Rotating before bounding: seven Pauli strings on four qubits

Each site has a spin ½ with Pauli matrices X, Y, Z, and a string is a product of these. Enclose the lowest eigenvalue E₀ of
  (a) H = X₁ − Y₄ − Z₁X₃ − 2Y₂Y₃ − 3Y₃Z₄ − X₁Y₂X₃ + Z₂Y₃Z₄
  (b) H = −X₁ − Y₄ − Z₁X₃ + Y₂Y₃ − Y₃Z₄ − X₁Y₂X₃ + Z₂Y₃Z₄

Bounds, including intermediate ones, are rounded outwards (lower ones down, upper ones up). Percentages come from the rounded numbers as printed.

(a) A sum Σ aP of mutually anticommuting strings squares to Σ a², so it is at least −√(Σ a²). Splitting the terms into such groups,
  −Z₁X₃ − X₁Y₂X₃ − 3Y₃Z₄ ≥ −√(1 + 1 + 9) = −√11
  −2Y₂Y₃ + Z₂Y₃Z₄ ≥ −√(4 + 1) = −√5
  X₁ − Y₄ ≥ −2 (term by term)
and E₀ ≥ −2 − √5 − √11 ≥ −7.5527.

A unitary U = exp(iθG/2) keeps the spectrum but changes this bound, so G and θ can be chosen to improve it. A string P that anticommutes with G becomes U†PU = cP + i·sPG, where c = cos θ and s = sin θ. G = Y₃X₄ with c = 0.96, s = 0.28 sends
  −Y₄ → −0.96Y₄ − 0.28Y₃Z₄, −Z₁X₃ → −0.96Z₁X₃ + 0.28Z₁Z₃X₄, −3Y₃Z₄ → −2.88Y₃Z₄ + 0.84Y₄, −X₁Y₂X₃ → −0.96X₁Y₂X₃ + 0.28X₁Y₂Z₃X₄, Z₂Y₃Z₄ → 0.96Z₂Y₃Z₄ − 0.28Z₂Y₄
and gives H′ = X₁ − 0.12Y₄ − 3.16Y₃Z₄ − 0.96Z₁X₃ + 0.28Z₁Z₃X₄ − 2Y₂Y₃ − 0.96X₁Y₂X₃ + 0.28X₁Y₂Z₃X₄ + 0.96Z₂Y₃Z₄ − 0.28Z₂Y₄.
G = X₁Z₃ with c = 0.96, s = −0.28 sends
  −3.16Y₃Z₄ → −3.0336Y₃Z₄ − 0.8848X₁X₃Z₄, 0.28Z₁Z₃X₄ → 0.2688Z₁Z₃X₄ + 0.0784Y₁X₄, −2Y₂Y₃ → −1.92Y₂Y₃ − 0.56X₁Y₂X₃, −0.96X₁Y₂X₃ → −0.9216X₁Y₂X₃ + 0.2688Y₂Y₃, 0.96Z₂Y₃Z₄ → 0.9216Z₂Y₃Z₄ + 0.2688X₁Z₂X₃Z₄
and gives H″ = X₁ − 0.12Y₄ − 3.0336Y₃Z₄ − 0.8848X₁X₃Z₄ − 0.96Z₁X₃ + 0.2688Z₁Z₃X₄ + 0.0784Y₁X₄ − 1.6512Y₂Y₃ − 1.4816X₁Y₂X₃ + 0.28X₁Y₂Z₃X₄ + 0.9216Z₂Y₃Z₄ + 0.2688X₁Z₂X₃Z₄ − 0.28Z₂Y₄.

Grouping again,
  X₁ + 0.0784Y₁X₄ + 0.2688Z₁Z₃X₄ ≥ −1.039
  −0.96Z₁X₃ − 1.4816X₁Y₂X₃ + 0.2688X₁Z₂X₃Z₄ − 3.0336Y₃Z₄ ≥ −3.521
  −1.6512Y₂Y₃ − 0.8848X₁X₃Z₄ + 0.9216Z₂Y₃Z₄ − 0.28Z₂Y₄ ≥ −2.107
  0.28X₁Y₂Z₃X₄ − 0.12Y₄ ≥ −0.305
so E₀ ≥ −6.972.

For an upper bound, use the original H and start from the uniform mixture with X₁ = −1, Y₂Y₃ = Y₃Z₄ = 1. Apply U in turn for
  G = X₂Z₄, c₁ = 15/17, s₁ = 8/17
  G = Y₃X₄, c₂ = 24/25, s₂ = 7/25
  G = X₁Y₂Z₃Z₄, c₃ = 40/41, s₃ = 9/41
  G = Y₁X₃, c₄ = 40/41, s₄ = −9/41
Only products of the fixed strings have nonzero means in the starting state, so ⟨X₁⟩ = −c₄ = −40/41, ⟨Y₄⟩ = s₂c₃ = 56/205, ⟨Z₁X₃⟩ = −s₄ = 9/41, ⟨Y₂Y₃⟩ = c₁c₃c₄ = 24000/28577, ⟨Y₃Z₄⟩ = c₂c₃c₄ = 1536/1681, ⟨X₁Y₂X₃⟩ = c₂s₃c₄ = 1728/8405, ⟨Z₂Y₃Z₄⟩ = −s₁c₂c₄ = −1536/3485. This gives ⟨H⟩ = −40/41 − 56/205 − 9/41 − 2·(24000/28577) − 3·(1536/1681) − 1728/8405 − 1536/3485 ≤ −6.5355.

Hence −6.972 ≤ E₀ ≤ −6.5355, a gap of 6.7% of the trial energy's depth below the spectrum's mean (at 0). Numerically (uncertified) E₀ ≈ −6.5880, so the lower bound has 88% of the slack.

(b) Grouping the terms,
  −Z₁X₃ − X₁Y₂X₃ + Y₂Y₃ ≥ −√(1 + 1 + 1) = −√3
  Z₂Y₃Z₄ − Y₄ ≥ −√(1 + 1) = −√2
  −X₁ − Y₃Z₄ ≥ −2 (term by term)
and E₀ ≥ −2 − √2 − √3 ≥ −5.1463.

G = X₁Z₃ with c = 0.6, s = −0.8 sends
  Y₂Y₃ → 0.6Y₂Y₃ + 0.8X₁Y₂X₃, −Y₃Z₄ → −0.6Y₃Z₄ − 0.8X₁X₃Z₄, −X₁Y₂X₃ → −0.6X₁Y₂X₃ + 0.8Y₂Y₃, Z₂Y₃Z₄ → 0.6Z₂Y₃Z₄ + 0.8X₁Z₂X₃Z₄
and gives H′ = −X₁ − Y₄ − Z₁X₃ + 1.4Y₂Y₃ + 0.2X₁Y₂X₃ − 0.6Y₃Z₄ − 0.8X₁X₃Z₄ + 0.6Z₂Y₃Z₄ + 0.8X₁Z₂X₃Z₄.

Grouping again,
  −X₁ ≥ −1
  −Z₁X₃ + 1.4Y₂Y₃ − 0.8X₁X₃Z₄ + 0.6Z₂Y₃Z₄ ≥ −1.99
  0.2X₁Y₂X₃ ≥ −0.2
  0.8X₁Z₂X₃Z₄ − 0.6Y₃Z₄ − Y₄ ≥ −1.415
so E₀ ≥ −4.605.

For an upper bound, use the original H and take these blocks side by side (unnormalized, with Z = 1 on ↑):
  (3 − 4i)|↑↑↑⟩ + (3 − 4i)|↑↑↓⟩ + (2 + 7i)|↑↓↑⟩ + 7|↑↓↓⟩ + (2 − 3i)|↓↑↑⟩ + (2 − 3i)|↓↑↓⟩ + 7i|↓↓↑⟩ + (7 − 2i)|↓↓↓⟩ on sites 1, 2 and 3, with ⟨X₁⟩ = 67/70, ⟨Y₃⟩ = −7/10, ⟨Z₁X₃⟩ = 2/7, ⟨Y₂Y₃⟩ = −3/5, ⟨Z₂Y₃⟩ = 7/10, ⟨X₁Y₂X₃⟩ = 3/5
  −i|↑⟩ + 3|↓⟩ on site 4, with ⟨Y₄⟩ = 3/5, ⟨Z₄⟩ = −4/5
A term's mean is the product of its parts' means in the blocks. This gives ⟨H⟩ = −67/70 − 3/5 − 2/7 − 3/5 − (−7/10)·(−4/5) − 3/5 + (7/10)·(−4/5) = −1457/350 ≤ −4.1628.

Hence −4.605 ≤ E₀ ≤ −4.1628, a gap of 11% of the trial energy's depth below the spectrum's mean (at 0). Numerically E₀ ≈ −4.2310, so the lower bound has 85% of the slack.